Forces and potentials from energy bounds for ¹Σ⁺, ³Σ⁺ and ³Π in FC¹³⁺ at R = 0.4 bohr

Two electrons move in the continuum around fixed nuclei: F and C are a distance R apart, where R = 0.4. In atomic units Ĥ = h₁ + h₂ + 1/r₁₂, with h = −∇²/2 − 9/r_F − 6/r_C. Energies omit the nuclear repulsion, 54/0.4 = 135. The point group is C∞v, of whose rotations about the z axis only multiples of 45° are used to sort the states. In each of the sectors ¹Σ⁺ (totally symmetric), ³Σ⁺ and ³Π (transforming like x), the levels are E₀ ≤ E₁ ≤ …, with each multiplet counted once. What does an enclosure of E₀ prove about the exact state?

Bounds are rounded outwards (lower ones and ρ down, upper ones up), and the factor 2λ + 2c − s is rounded up. Relative widths come from the printed numbers.

Certified lower bounds on the levels of h include −56.308 (1σ), −36.463 (2σ), −22.014 (1π), −18.646 (3σ), −14.416 (4σ), −12.881 (2π) and −10.632 (3π). Their sums bound the levels of Ĥ, as the repulsion is positive. Bazley's projection, 1/r₁₂ ≥ (Q r₁₂ Q)⁻¹ with Q spanned by the pairs of 21 orbitals, restores part of it:

sector | some low configurations without repulsion | Bazley's E₀ ≥ | Bazley's E₁ ≥
¹Σ⁺ | (1σ)² −112.616, 1σ 2σ −92.771, 1σ 3σ −74.954 | −107.926 | −89.512
³Σ⁺ | 1σ 2σ −92.771, 1σ 3σ −74.954, 1σ 4σ −70.724 | −90.374 | −73.076
³Π | 1σ 1π −78.322, 1σ 2π −69.189, 1σ 3π −66.940 | −76.073 | −67.651

A normalized ψ of K correlated Gaussians has λ = ⟨Ĥ⟩ and r = (Ĥ − λ)ψ. Even with half its kinetic energy, h is certified to stay above −101. So with T the electrons' kinetic energy and any s > 0, Ĥ + c ≥ (T + s)/2 for c = 202 + s/2. Given ρ ≤ E₁ and μ ≥ ⟨r|(Ĥ + c)⁻¹|r⟩, the weighted Temple inequality bounds λ − E₀ by ε = μ(ρ + c)/(ρ − λ). Where Bazley's bound on E₀ is closer, ε is the distance to that. The part χ of ψ orthogonal to the exact state lies above ρ and has ⟨χ|Ĥ − E₀|χ⟩ ≤ ε, so ‖χ‖² ≤ b = ε/(ρ − λ) and ⟨χ|T|χ⟩ ≤ τ = 2ε + (2λ + 2c − s)b. By hydrogen's inequality ⟨χ|1/r|χ⟩ ≤ ‖χ‖‖∇χ‖, its 1/r₁₂ is at most √(bτ), and its Σ1/r over both electrons twice that. For an operator A ≥ 0, √⟨A⟩ obeys the triangle inequality, so the exact mean lies between the two values (√⟨ψ|A|ψ⟩ ± √⟨χ|A|χ⟩)², once the larger is divided by 1 − b. Each step is rounded outwards, with μ covering the rounding of λ, and each ± has one more unit in its last digit for the rounding of the root before it.

¹Σ⁺ has ρ = −89.52, s = 50 and c = 227. Some smaller bases give:

K | λ | μ | ε | b | τ | √(T in ψ) ± √τ | exact T
32 | −107.4366 | 0.0125 | 0.0960 | 0.00536 | 1.21 | 8.47 ± 1.11 | [54, 93]
64 | −107.44102 | 0.000998 | 0.00766 | 0.000428 | 0.0963 | 8.468 ± 0.312 | [66, 78]
128 | −107.441349 | 7.28×10⁻⁵ | 0.000559 | 3.12×10⁻⁵ | 0.00702 | 8.4677 ± 0.0839 | [70.2, 73.2]

At K = 256 (33 s), λ = −107.4413700 and μ = 1.12×10⁻⁵. Rounding up, ε = 0.0000860, b = 0.0000860/17.9213700 = 4.80×10⁻⁶, τ = 2·0.0000860 + 189.12·4.80×10⁻⁶ = 0.00108 and √(bτ) = 7.20×10⁻⁵.

A | mean in ψ | its root ± √(bound in χ) | exact mean | relative width
T | 71.70263 | 8.4677 ± 0.0330 | [71.1, 72.3] | 1.7%
1/r₁₂ | 4.990137 | 2.23386 ± 0.00850 | [4.952, 5.029] | 1.5%
Σ1/r_F | 16.43894 | 4.0545 ± 0.0121 | [16.34, 16.54] | 1.2%
Σ1/r_C | 6.03062 | 2.4557 ± 0.0121 | [5.97, 6.10] | 2.2%

³Σ⁺ has ρ = −73.08, s = 50 and c = 227. Some smaller bases give:

K | λ | μ | ε | b | τ | √(T in ψ) ± √τ | exact T
32 | −90.321 | 0.0211 | 0.053 | 0.00308 | 0.794 | 8.340 ± 0.893 | [55, 86]
64 | −90.3295 | 0.00160 | 0.0143 | 0.000830 | 0.214 | 8.339 ± 0.464 | [62, 78]
128 | −90.33011 | 0.000131 | 0.00117 | 6.79×10⁻⁵ | 0.0176 | 8.339 ± 0.134 | [67.3, 71.8]

At K = 256 (33 s), λ = −90.330151 and μ = 2.34×10⁻⁵. Rounding up, ε = 0.000209, b = 0.000209/17.250151 = 1.22×10⁻⁵, τ = 2·0.000209 + 223.34·1.22×10⁻⁵ = 0.00315 and √(bτ) = 0.000197.

A | mean in ψ | its root ± √(bound in χ) | exact mean | relative width
T | 69.54666 | 8.3395 ± 0.0563 | [68.6, 70.5] | 2.7%
1/r₁₂ | 2.41382 | 1.5536 ± 0.0142 | [2.369, 2.459] | 3.7%
Σ1/r_F | 11.90911 | 3.4510 ± 0.0200 | [11.77, 12.05] | 2.4%
Σ1/r_C | 9.18478 | 3.0306 ± 0.0200 | [9.06, 9.31] | 2.7%

³Π has ρ = −67.66, s = 50 and c = 227 (its Gaussians also reach ³Φ, which Bazley's bound puts above −65.108). Some smaller bases give:

K | λ | μ | ε | b | τ | √(T in ψ) ± √τ | exact T
32 | −76.002 | 0.0120 | 0.071 | 0.00852 | 2.29 | 7.26 ± 1.53 | [32, 78]
64 | −76.0070 | 0.00199 | 0.0380 | 0.00456 | 1.23 | 7.26 ± 1.12 | [37, 71]
128 | −76.00775 | 0.000313 | 0.00598 | 0.000717 | 0.193 | 7.257 ± 0.441 | [46, 60]

At K = 256 (48 s), λ = −76.00783 and μ = 8.11×10⁻⁵. Rounding up, ε = 0.00155, b = 0.00155/8.34783 = 0.000186, τ = 2·0.00155 + 251.99·0.000186 = 0.0500 and √(bτ) = 0.00305.

A | mean in ψ | its root ± √(bound in χ) | exact mean | relative width
T | 52.6643 | 7.257 ± 0.225 | [49.4, 56.0] | 13%
1/r₁₂ | 2.26289 | 1.5043 ± 0.0554 | [2.09, 2.44] | 15%
Σ1/r_F | 11.09006 | 3.3302 ± 0.0783 | [10.5, 11.7] | 11%
Σ1/r_C | 5.18741 | 2.2776 ± 0.0783 | [4.83, 5.56] | 14%

The total energy E is E₀ ∈ [λ − ε, λ] plus the centres' own 135. The virial theorem gives the force on a uniform stretch, −R dE/dR = E + ⟨T⟩:

state | E | E + ⟨T⟩ | dE/dR | the frame tends to
¹Σ⁺ | [27.5585, 27.5587] | [98.6585, 99.8587] | [−249.7, −246.6] | expand
³Σ⁺ | [44.6696, 44.6699] | [113.2696, 115.1699] | [−288.0, −283.1] | expand
³Π | [58.9906, 58.9922] | [108.3906, 114.9922] | [−288, −270] | expand

The exact means are ordered (with overlapping ones in braces) as follows.
T: ³Π < ³Σ⁺ < ¹Σ⁺
1/r₁₂: {³Π, ³Σ⁺} < ¹Σ⁺
Σ1/r_F: ³Π < ³Σ⁺ < ¹Σ⁺
Σ1/r_C: ³Π < ¹Σ⁺ < ³Σ⁺